Bounds on the spin states of two spin-3/2 ions joined by a ligand at 120°

The cluster has eight orbitals and 10 electrons, with model parameters in eV:
- ions A and B: orbitals d₁, d₂ and d₃ at ε = −5.6; U = 4, J = 0.6
- ligand L: orbitals x and y at ε = −6; U = 4, J = 1.2
Each atom has Σ εᵢnᵢ + U Σ nᵢ↑nᵢ↓, plus Kanamori's (U − 5J/2)nᵢnⱼ − 2J Sᵢ·Sⱼ + J(c†ᵢ↑c†ᵢ↓cⱼ↓cⱼ↑ + h.c.) for each pair of its orbitals. The hopping −t Σσ (c†ᵢσ cⱼσ + h.c.) has t = 0.87 for A(d₁)–L(x); t = −0.87 for B(d₁)–L(x); t = 0.5 for A(d₁)–L(y) and B(d₁)–L(y).

E(S) is this finite model's lowest energy with total spin S, measured from −32.4 eV, the rounded minimum without hopping. Which spin is lowest, and how much of the Hilbert space does a proof need?

Bounds are rounded outwards (lower ones down, upper ones up, after a tiny safety margin that can shift even round values). Differences and percentages come from the printed numbers.

Write n(s) for an atom with n electrons and spin s. The atomic multiplets used below are
- A and B: 2(1) at −9; 2(0) at −7.8; 3(3/2) at −10.2; 3(1/2) at −8.4; 4(1) at −6.2; 4(0) at −5
- L: 2(1) at −11.6; 2(0) at −9.2 and −6.8; 3(1/2) at −12; 4(0) at −12

Sort the states of spin S into classes by the multiplet on each atom, merging classes that differ by a symmetry of the bond pattern. If a state's parts have lengths xₖ, then ⟨H⟩ ≥ Σ fₖxₖ² − 2Σ τₖₗxₖxₗ, where fₖ is class k's atomic energy and τₖₗ, for l < k, is the norm of the hopping between two classes. So this comparison matrix's lowest eigenvalue bounds E(S) from below. H also conserves the parity of the electron count in each of {A(d₁), L(x), L(y), B(d₁)}, A(d₂), A(d₃), B(d₂) and B(d₃), so each parity sector can have its own matrix, and E(S) is at least the least of their bounds. Numerically a lowest state lies in (even, odd, odd, odd, odd) for S = 0 and 3. There the matrix has 13 classes for S = 0 and three classes for S = 3.

class | A L B | f | τ to earlier rows, S = 0 | τ to earlier rows, S = 3 | x² at the bound, S = 0 | true weight
1 | 3(3/2) 4(0) 3(3/2) | 0 | – | – | 0.877 | 0.895
2 | 3(1/2) 4(0) 3(1/2) | 3.6 | – | no such state | 0.0001 | <10⁻⁵
3 | 4(1) 3(1/2) 3(3/2) | 4 | 1.42 to 1 | 1.42 to 1 | 0.113 | 0.102
4 | 4(1) 4(0) 2(1) | 5.2 | 1.16 to 3 | no such state | 0.005 | 0.001
5 | 4(1) 3(1/2) 3(1/2) | 5.8 | 1.42 to 2, 0.819 to 4 | no such state | 0.0007 | 0.00008
6 | 4(0) 3(1/2) 3(1/2) | 7 | 1.42 to 2 | no such state | <10⁻⁵ | <10⁻⁵
7 | 4(0) 4(0) 2(0) | 7.6 | 1.42 to 6 | no such state | <10⁻⁵ | <10⁻⁵
8 | 4(1) 2(1) 4(1) | 8.4 | 0.819 to 3, 1.16 to 5 | 1.42 to 3 | 0.001 | 0.0006
9 | 4(1) 2(1) 4(0) | 9.6 | 1.00 to 5, 1.00 to 6 | no such state | <10⁻⁵ | <10⁻⁵
10 | 4(1) 2(0) 4(1) | 10.8 | 1.16 to 3, 0.819 to 5 | no such state | 0.002 | 0.001
11 | 4(0) 2(0) 4(0) | 13.2 | 1.42 to 6 | no such state | <10⁻⁵ | <10⁻⁵
12 | 4(1) 2(0) 4(1) | 13.2 | 1.16 to 3, 0.819 to 5 | no such state | 0.0009 | 0.0002
13 | 4(0) 2(0) 4(0) | 15.6 | 1.42 to 6 | no such state | <10⁻⁵ | <10⁻⁵

With their entries unrounded, the matrices' lowest eigenvalues are at least −0.5101 and −0.4742. Next, keep all states below a cut in f. Alone they give an upper bound. Keeping their coupling to the rest, whose own block is replaced by floors from its comparison matrix, gives a lower bound. For S = 0 the cuts keep 1, 1, 146, 480 and 862 of 1176 states. The last row is a verified diagonalization, and the others took 20 s in all.

method | E(0) | E(1) | E(2) | E(3)
classes by charge alone | ≥ −0.9952 | ≥ −0.9952 | ≥ −0.7764 | ≥ −0.4835
classes by multiplet | ≥ −0.5268 | ≥ −0.7236 | ≥ −0.6970 | ≥ −0.4835
classes by multiplet and parity | ≥ −0.5101 | ≥ −0.6018 | ≥ −0.5995 | ≥ −0.4742
cut at 1 eV | [−0.511, 0.001] | [−0.602, 0.001] | [−0.600, 0.001] | [−0.475, 0.001]
cut at 3 eV | [−0.511, 0.001] | [−0.602, 0.001] | [−0.600, 0.001] | [−0.475, 0.001]
cut at 6 eV | [−0.5030, −0.4582] | [−0.5020, −0.4572] | [−0.4736, −0.4552] | [−0.4687, −0.4523]
cut at 10 eV | [−0.4784, −0.4636] | [−0.4768, −0.4644] | [−0.4736, −0.4661] | [−0.4687, −0.4686]
cut at 16 eV | [−0.4784, −0.4783] | [−0.4768, −0.4767] | [−0.4736, −0.4735] | [−0.4687, −0.4686]
all states | [−0.47831, −0.47830] | [−0.47672, −0.47671] | [−0.47352, −0.47351] | [−0.46867, −0.46866]

For S = 0 the multiplet bound in the sector shown misses the last row's upper end by 0.0318 eV, or 6.6% of |E(0)|, which measures the gain from hopping. Making the true state's couplings between classes all negative changes nothing, so the slack comes from its parts not attaining the norms and floors. The ground state is a singlet, and the triplet is 1.58 to 1.60 meV higher. Given its upper bound, the rows down to the cut at 10 eV already exclude the other spins shown. Comparing the bounds by multiplet and parity with each other would wrongly favour S = 1. Successive intervals from S = 0 are in the ratio 1 : 2.01 : 3.05, where a Heisenberg coupling gives 1 : 2 : 3 and pure double exchange gives equal ones.

With every hopping scaled, the bound by multiplet and parity and a numerical eigenvector give these brackets.

factor | E(0) | E(1) | E(2) | E(3) | width/|E(0)|
0.25 | [−0.03150, −0.03135] | [−0.03182, −0.03134] | [−0.03184, −0.03133] | [−0.03134, −0.03130] | 0.48%
0.5 | [−0.1264, −0.1241] | [−0.1316, −0.1240] | [−0.1319, −0.1237] | [−0.12386, −0.12341] | 1.9%
1.5 | [−1.162, −1.021] | [−1.617, −1.015] | [−1.528, −1.002] | [−1.003, −0.982] | 14%
2 | [−2.090, −1.711] | [−3.624, −1.696] | [−2.825, −1.666] | [−1.659, −1.613] | 22%